A one-dimensional mixture of one Bose gas and three Fermi gases with contact repulsion

Spinless particles fill an infinite line, with ħ = 1, total density 1 and pair potentials λc δ(x − x′). We bound the ground-state energy per particle, E, at λ = 0.02, 0.1, 0.5 and 5.

Species | Density | Mass | c with A | c with B | c with C | c with D
A (boson) | 0.2 | 1 | 2 | 4 | 1 | 0
B (fermion) | 0.2 | 1 | 4 | – | 2 | 0
C (fermion) | 0.4 | 1.25 | 1 | 2 | – | 6
D (fermion) | 0.2 | 4 | 0 | 0 | 6 | –

Bounds on E and e(γ) are rounded outwards (lower ones down, upper ones up). Gaps come from the printed numbers.

A Lieb–Liniger gas of density n, inverse mass μ and coupling g has the energy density μn³e(γ)/2, with γ = g/(μn). Here e rises from γ at weak coupling to π²/3, and is enclosed from its integral equation, at the unrounded γ. The lowest state of any symmetry is bosonic, so this is a lower bound for any set of species that share μ and g. Split H into such pieces, where the μ's of those that hold a species add to at most its 1/mass, and the g's of those that hold a pair to at most its λc. The pieces' energies add to a lower bound. Like fermions never meet, so their coupling counts as ∞.

λ | Piece | n | μ | g | γ | e(γ) ≥ | Energy
0.02 | ABC | 0.8 | 0.01 | 0.02 | 2.50 | 1.211 | 0.00310
0.02 | AB | 0.4 | 0.022 | 0.02 | 2.27 | 1.141 | 0.00080
0.02 | BC | 0.6 | 0.0055 | 0.02 | 6.06 | 1.926 | 0.00114
0.02 | CD | 0.6 | 0.033 | 0.12 | 6.06 | 1.926 | 0.00686
0.02 | B | 0.2 | 0.9625 | ∞ | ∞ | 3.289 | 0.01266
0.02 | C | 0.4 | 0.7515 | ∞ | ∞ | 3.289 | 0.07909
0.02 | D | 0.2 | 0.217 | ∞ | ∞ | 3.289 | 0.00285
So E ≥ 0.1065. Unused coupling: AB 0.04.
0.1 | ABC | 0.8 | 0.05 | 0.1 | 2.50 | 1.211 | 0.0155
0.1 | AB | 0.4 | 0.11 | 0.1 | 2.27 | 1.141 | 0.0040
0.1 | BC | 0.6 | 0.027 | 0.1 | 6.17 | 1.941 | 0.0057
0.1 | CD | 0.6 | 0.16 | 0.6 | 6.25 | 1.951 | 0.0337
0.1 | B | 0.2 | 0.813 | ∞ | ∞ | 3.289 | 0.0107
0.1 | C | 0.4 | 0.563 | ∞ | ∞ | 3.289 | 0.0593
0.1 | D | 0.2 | 0.09 | ∞ | ∞ | 3.289 | 0.0012
So E ≥ 0.130. Unused coupling: AB 0.2.
0.5 | ABC | 0.8 | 0.25 | 0.5 | 2.50 | 1.211 | 0.0775
0.5 | AB | 0.4 | 0.54 | 0.5 | 2.31 | 1.154 | 0.0199
0.5 | BC | 0.6 | 0.14 | 0.5 | 5.95 | 1.912 | 0.0289
0.5 | CD | 0.6 | 0.25 | 3 | 20.0 | 2.724 | 0.0735
0.5 | B | 0.2 | 0.07 | ∞ | ∞ | 3.289 | 0.0009
0.5 | C | 0.4 | 0.16 | ∞ | ∞ | 3.289 | 0.0168
So E ≥ 0.217. Unused coupling: AB 1.
5 | ABC | 0.8 | 0.61 | 5 | 10.2 | 2.327 | 0.3634
5 | AB | 0.4 | 0.389 | 5 | 32.1 | 2.917 | 0.0363
5 | CD | 0.6 | 0.189 | 30 | 265 | 3.240 | 0.0661
5 | B | 0.2 | 0.001 | ∞ | ∞ | 3.289 | 0.00001
5 | C | 0.4 | 0.001 | ∞ | ∞ | 3.289 | 0.0001
5 | D | 0.2 | 0.061 | ∞ | ∞ | 3.289 | 0.0008
So E ≥ 0.466. Unused coupling: AB 10, BC 5.

From above, a group of species shares one Lieb–Liniger wavefunction, with μ averaged over its particles and g over its pairs. Groups that overlap are independent, and add the mean field λc n n′ for each two of their species. Separate domains divide the line; n is then the density inside one, and its energy is weighted by its share.

λ | Group | Domain (share) | n | μ | g | γ | e(γ) ≤ | Energy
0.02 | A | 1 (1) | 0.2 | 1 | 0.04 | 0.200 | 0.1647 | 0.00066
0.02 | B | 1 (1) | 0.2 | 1 | ∞ | ∞ | 3.290 | 0.01316
0.02 | C | 1 (1) | 0.4 | 0.8 | ∞ | ∞ | 3.290 | 0.08422
0.02 | D | 1 (1) | 0.2 | 0.25 | ∞ | ∞ | 3.290 | 0.00329
Mean field adds 0.01760, so E ≤ 0.1190.
0.1 | A | 1 (1) | 0.2 | 1 | 0.2 | 1.00 | 0.6393 | 0.0026
0.1 | B | 1 (1) | 0.2 | 1 | ∞ | ∞ | 3.290 | 0.0132
0.1 | C | 1 (1) | 0.4 | 0.8 | ∞ | ∞ | 3.290 | 0.0842
0.1 | D | 1 (1) | 0.2 | 0.25 | ∞ | ∞ | 3.290 | 0.0033
Mean field adds 0.0880, so E ≤ 0.192.
0.5 | A | 1 (0.26) | 10/13 | 1 | 1 | 1.30 | 0.7779 | 0.0460
0.5 | D | 1 (0.26) | 10/13 | 0.25 | ∞ | ∞ | 3.290 | 0.0487
0.5 | B | 2 (0.74) | 10/37 | 1 | ∞ | ∞ | 3.290 | 0.0240
0.5 | C | 2 (0.74) | 20/37 | 0.8 | ∞ | ∞ | 3.290 | 0.1538
Mean field adds 0.1081, so E ≤ 0.381.
5 | A | 1 (0.23) | 20/23 | 1 | 10 | 11.5 | 2.407 | 0.1820
5 | B | 2 (0.28) | 5/7 | 1 | ∞ | ∞ | 3.290 | 0.1679
5 | D | 2 (0.28) | 5/7 | 0.25 | ∞ | ∞ | 3.290 | 0.0420
5 | C | 3 (0.49) | 40/49 | 0.8 | ∞ | ∞ | 3.290 | 0.3508
So E ≤ 0.743.

Method | λ = 0.02 | λ = 0.1 | λ = 0.5 | λ = 5
E ≥, pieces of one species (0.03 s per λ) | 0.1013 | 0.103 | 0.107 | 0.112
E ≥, pieces of up to two species (0.07 s) | 0.1057 | 0.125 | 0.196 | 0.325
E ≥, pieces of up to three species (0.09 s) | 0.1065 | 0.130 | 0.217 | 0.466
E ≥, pieces of up to four species (0.08 s) | 0.1065 | 0.130 | 0.217 | 0.466
E ≤, all independent | 0.1190 | 0.192 | 0.548 | 4.513
E ≤, one group | 1.2666 | 1.267 | 1.267 | 1.267
E ≤, all apart | 0.6190 | 0.691 | 0.836 | 1.103
E ≤, best grouping | 0.1190 | 0.192 | 0.381 | 0.743
best gap/upper bound | 11% | 32% | 43% | 37%